A quantum dot of ten unit cubes in three layers

Layer 1:
· · ·
A B ·
· · ·

Layer 2:
C · ·
D E F
G H ·

Layer 3:
· · ·
I J ·
· · ·

Layers are stacked along z, with x to the right and y up the page. Bound the lowest eigenvalue λ of the continuum −∇² in the union of A to J, with ψ = 0 on its surface. Is the seven-point finite-difference eigenvalue a bound here?

Bounds are rounded outwards (lower ones down, upper ones up). Gaps come from the printed bounds.

Enlarging the dot lowers λ, so the enclosing 3×3×3 box gives λ ≥ π²(1/9 + 1/9 + 1/9) ≥ 3.289. The ball of the same volume 10, with a radius just under 1.3366, lies lower too (Faber–Krahn), so λ ≥ π²/1.3366² ≥ 5.524. Along a wall-to-wall chord of length ℓ, the kinetic energy is at least π²/ℓ² per unit probability. Summed over the axis-parallel chords through a point, 1/ℓ² is 1/9 + 1/9 + 1/9 = 1/3 in D; 1/9 + 1/9 + 1/4 = 17/36 in E; 1/9 + 1/4 + 1 = 49/36 in A, B, G, I and J; 1/4 + 1/4 + 1 = 3/2 in H; 1/9 + 1 + 1 = 19/9 in C and F. So λ ≥ π²/3 ≥ 3.289.

A plane section, which costs at least its own lowest level (certified separately), can replace two of the chords. Each cube then pays for its section and for the chord normal to it.

normal | sections and their lower bounds | a cheapest cube | λ ≥
x | ACDGI 6.55; BEHJ 8.10; F 19.73 | D: 6.55 + π²/9 | 7.64
y | ABDEFIJ 3.26; GH 12.33; C 19.73 | D: 3.26 + π²/9 | 4.35
z | CDEFGH 4.47; AB, IJ 12.33 | D: 4.47 + π²/9 | 5.56

The inscribed 2×1×3 box ABDEIJ gives λ ≤ 49π²/36 ≤ 13.44. A better trial state mixes the normalized ground states of four boxes, each extended by zero: u₁ on ABDEIJ (2×1×3, level 13.44), u₂ on DEGH (2×2×1, level 14.81), u₃ on CDG (1×3×1, level 20.84) and u₄ on DEF (3×1×1, level 20.84). Where they overlap, (∫uᵢuⱼ, ∫∇uᵢ·∇uⱼ) is (0.429, 2.60) for u₁u₂; (0.307, 1.44) for u₁u₃; (0.581, 7.00) for u₁u₄; (0.486, 6.54) for u₂u₃; (0.487, 6.53) for u₂u₄; (0.257, 3.09) for u₃u₄. These are rounded to the safe side, and ψ = 10u₁ + 7u₂ + 2u₃ − u₄ has ∫ψ² ≥ 220.482 and ∫|∇ψ|² ≤ 2534.83, so λ ≤ 11.50.

Hersch's method gives each shared face its own number p, and adds p∫ψ² over that face to the energy on one side and −p∫ψ² on the other, which changes nothing in total. Each cube then separates into intervals with these Robin coefficients at their ends (∞ at walls), and λ is at least the lowest cube's level. The table gives each interval's two coefficients and its ground state, with rounded constants and coordinates measured within the cube, and adds up the exact levels, each rounded down.

cube | x ends: ground state | y | z | level ≥
A | (∞, 0): sin(πx/2) | (∞, ∞): sin(πy) | (∞, −1.9): sinh(1.80z) | 2.46 + 9.86 − 3.24 = 9.08
B | (0, ∞): cos(πx/2) | (∞, ∞): sin(πy) | (∞, −1.9): sinh(1.80z) | 2.46 + 9.86 − 3.24 = 9.08
C | (∞, ∞): sin(πx) | (−3.2, ∞): sinh(3.19(1−y)) | (∞, ∞): sin(πz) | 9.86 − 10.18 + 9.86 = 9.54
D | (∞, 0.2): sin(1.69x) | (1.8, 3.2): sin(1.83(1−y) + 0.52) | (1.9, 1.9): cos(1.69z − 0.84) | 2.85 + 3.34 + 2.85 = 9.04
E | (−0.2, 3.2): sin(1.06(1−x) + 0.32) | (2, ∞): sin(2.29(1−y)) | (1.9, 1.9): cos(1.69z − 0.84) | 1.13 + 5.23 + 2.85 = 9.21
F | (−3.2, ∞): sinh(3.19(1−x)) | (∞, ∞): sin(πy) | (∞, ∞): sin(πz) | −10.18 + 9.86 + 9.86 = 9.54
G | (∞, −0.2): sin(1.43x) | (∞, −1.8): sinh(1.68y) | (∞, ∞): sin(πz) | 2.05 − 2.82 + 9.86 = 9.09
H | (0.2, ∞): sin(1.69(1−x)) | (∞, −2): sinh(1.92y) | (∞, ∞): sin(πz) | 2.85 − 3.67 + 9.86 = 9.04
I | (∞, 0): sin(πx/2) | (∞, ∞): sin(πy) | (−1.9, ∞): sinh(1.80(1−z)) | 2.46 + 9.86 − 3.24 = 9.08
J | (0, ∞): cos(πx/2) | (∞, ∞): sin(πy) | (−1.9, ∞): sinh(1.80(1−z)) | 2.46 + 9.86 − 3.24 = 9.08

Hence λ ≥ 9.04, set by D and H, which beats the planes' 7.64. Subdividing tightens this. Each row below uses the optimal p on its grid for the lower bound, and Rayleigh–Ritz with piecewise triquadratic functions for the upper one. Graded parts grow as 1:3:5 from both ends.

parts per side | numbers p | functions | lower | upper | gap/upper | time
1 | 12 | 25 | 9.13 | 10.30 | 11% | 9 ms
2 equal | 168 | 387 | 9.25 | 10.12 | 8.6% | 30 ms
4 equal | 1632 | 4039 | 9.58 | 10.02 | 4.4% | 0.3 s
4 graded | 1632 | 4039 | 9.70 | 9.99 | 2.9% | 0.3 s
6 graded | 5832 | 14795 | 9.82 | 9.98 | 1.6% | 1.8 s

On a box, the seven-point Laplacian always underestimates λ. On this region it gives, in floating point:

spacing | inner points | eigenvalue | verdict
1/2 | 25 | 10.09 | too high
1/3 | 134 | 10.30 | too high
1/4 | 387 | 10.28 | too high
1/6 | 1565 | 10.19 | too high
1/8 | 4039 | 10.14 | too high

So it is not a lower bound here.